Ising model on the strained kagome lattice, with J₁, J₂, J₃ and h

The infinite strained kagome lattice has sites (1,−1), (1,1) of type A and (2,0) of type B, repeated with periods (4,0) and (2,2), with metric R² = x² + 4y². Each site has a spin σ = ±1, and H = Σ J σᵢσⱼ − Σ h σᵢ, counting each pair once, with couplings labelled by symmetry class.

class | R² | example | pairs per site
1 | 4 | (−1,1) to (1,1), A–A | 2/3
2 | 5 | (1,1) to (2,0), A–B | 4/3
3 | 13 | (1,1) to (−2,0), A–B | 4/3

Bound the ground-state energy per site, E₀, for (J₁, J₂, J₃, h) = (3, −1, 1, 1), (3, 1, −1, 1), (4, 1, 1, 2) and (3, −2, −3, 1).

With spatial averages M = ⟨σ⟩ and C = ⟨σᵢσⱼ⟩, the energy per site is E = (2/3)J₁C₁ + (4/3)J₂C₂ + (4/3)J₃C₃ − (2/3)hM_A − (1/3)hM_B. An inequality that holds in every state of a small cluster can be averaged over all the cluster's symmetry images. That makes it a linear constraint on these moments in any configuration, periodic or not. Below, a, b, c, … are the values on a cluster's sites, in order, and brackets give the classes of their pairs. Each step adds a constraint that the last optimum violates, and minimizes E again. The steps were picked from a wider search, with the final certificate known.

For (3, −1, 1, 1), E = −(2/3)M_A − (1/3)M_B + 2C₁ − (4/3)C₂ + (4/3)C₃. Term by term, E ≥ −17/3 at the moments (M_A, M_B, C₁, C₂, C₃) = (1, 1, −1, 1, −1).
On the pair a (−1,1), b (1,1) [types AA; in class 1], L₁ = ⟨(1−a)(1−b)⟩ = 1 − 2M_A + C₁ ≥ 0. It was −2 at the last optimum; now linear programming gives E ≥ −5 at (0, 1, −1, 1, −1).
On (−2,0), (1,1) [types BA; in class 3], L₂ = ⟨(1−a)(1−b)⟩ = 1 − M_A − M_B + C₃ ≥ 0. It was −1; now E ≥ −14/3 at (0, 0, −1, 1, −1).
On the triangle a (−1,1), b (1,1), c (0,2) [types AAB; ab in class 1; ac, bc in 2], ⟨(a+b−c)²⟩ = 3 + 2C₁ − 4C₂ ≥ 1, as the sum is odd, so L₃ = 1 + C₁ − 2C₂ ≥ 0. It was −2; now E ≥ −10/3 at (0, 0, −1, 0, −1).
On (2,0), (−1,1), (1,1) [types BAA; bc in 1; ac in 2; ab in 3], (a+b+c)² ≥ 1 gives L₄ = 1 + C₁ + C₂ + C₃ ≥ 0. It was −1; now E ≥ −23/9 at (1/3, −1/3, −1/3, 1/3, −1).
The certificate is E + 23/9 = (1/6)L₁ + (1/3)L₂ + (19/18)L₃ + (7/9)L₄ + (2/9)(1 + C₃), in which no term is negative. From above, a search of periodic cells suggests σ = −1 only where x ≡ 0, 1, 2 mod 6 (9-site cell). Per cell 4 of 6, 4 of 12 and 12 of 12 pairs are antiparallel, which matches the optimum, so E₀ = −23/9.
Relative to the ordering energy (a uniformly random configuration’s energy minus this one’s), 23/9, the gap went 122%, 96%, 83%, 30%, 0, and dropping one constraint reopens it to 8.7% (L₁), 17% (L₂), 83% (L₃) or 30% (L₄). For general couplings the multipliers are h/6 on L₁, h/3 on L₂, (4J₁ − 8J₂ − h)/18 on L₃, (4J₁ + 4J₂ − h)/9 on L₄ and (12J₃ − 4J₁ − 4J₂ − 2h)/9 on (1 + C₃). Varying J₃ alone, the proof holds for J₃ ≥ 5/6. Below 5/6 the structure is beaten by σ = −1 only where x + y ≡ 0 mod 4 (3-site cell), with moments (0, 1, −1, 0, 0).

For (3, 1, −1, 1), E = −(2/3)M_A − (1/3)M_B + 2C₁ + (4/3)C₂ − (4/3)C₃. With L₁ to L₄, E ≥ −5 at (0, 1, −1, −1, 1).
On (2,0), (1,1) [types BA; in class 2], L₅ = ⟨(1−a)(1−b)⟩ = 1 − M_A − M_B + C₂ ≥ 0. It was −1; now E ≥ −14/3 at (0, 0, −1, −1, 1).
On the sites of L₃, (a+b+c)² ≥ 1 gives L₆ = 1 + C₁ + 2C₂ ≥ 0. It was −2; now E ≥ −11/3 at (0, 1, −1, 0, 1).
On the sites of L₄, (b+c−a)² ≥ 1 gives L₇ = 1 + C₁ − C₂ − C₃ ≥ 0. It was −1; now E ≥ −25/9 at (1/3, 1/3, −1/3, −1/3, 1).
The certificate is E + 25/9 = (1/6)L₁ + (1/3)L₅ + (17/18)L₆ + (8/9)L₇ + (4/9)(1 − C₃). Take σ = −1 only where x ≡ 0 mod 3 (9-site cell). Per cell 4 of 6, 8 of 12 and 0 of 12 pairs are antiparallel, which matches the optimum, so E₀ = −25/9.
Relative to the ordering energy, 25/9, the gap went 80%, 68%, 32%, 0, and dropping one constraint reopens it to 8.0% (L₁), 8.0% (L₅), 68% (L₆) or 32% (L₇). The simpler choice of σ = −1 only where x + y ≡ 0 mod 4 (3-site cell) has moments (0, 1, −1, 0, 0), so the certificate's nonzero term is 1 − C₃ = 1, and it lies (4/9)·1 = 4/9 above the lower bound.

For (4, 1, 1, 2), E = −(4/3)M_A − (2/3)M_B + (8/3)C₁ + (4/3)C₂ + (4/3)C₃. With L₁ to L₇, E ≥ −10/3 at (0, 1, −1, 0, 0).
The certificate is E + 10/3 = (2/3)L₁ + (4/3)L₄ + (2/3)(1 − M_B) + (2/3)(1 + C₁). Take σ = −1 only where x + y ≡ 0 mod 4 (3-site cell). Per cell 2 of 2, 2 of 4 and 2 of 4 pairs are antiparallel, which matches the optimum, so E₀ = −10/3.
Relative to the ordering energy, 10/3, dropping one constraint reopens the gap to 20% (L₁) or 20% (L₄). For general couplings the multipliers are h/3 on L₁, 4J₃/3 on L₄, (2J₂ − 2J₃)/3 on L₆, h/3 on (1 − M_B) and (2J₁ − 2J₂ − 2J₃ − h)/3 on (1 + C₁). Varying h alone, the proof holds for 0 ≤ h ≤ 4.

For (3, −2, −3, 1), E = −(2/3)M_A − (1/3)M_B + 2C₁ − (8/3)C₂ − 4C₃. With L₁ to L₇, E ≥ −17/3 at (1, 1, 1, 1, 1).
The certificate is E + 17/3 = (1/3)L₁ + L₃ + (2/3)L₇ + (1/3)(1 − M_B) + (10/3)(1 − C₃). Take σ = +1 everywhere. Per cell 0 of 2, 0 of 4 and 0 of 4 pairs are antiparallel, which matches the optimum, so E₀ = −17/3.
Relative to the ordering energy, 17/3, dropping one constraint reopens the gap to 12% (L₇). Dropping just L₁ or L₃ costs nothing. As M_A = 1 − (1/2)L₁ − (1/2)L₃ + L₇ − (1 − C₃), and M_A ≤ 1 always, any configuration within ε of E₀ has 1 − (3/2)ε ≤ M_A ≤ 1.

The searches whose results were kept took 0.4 s.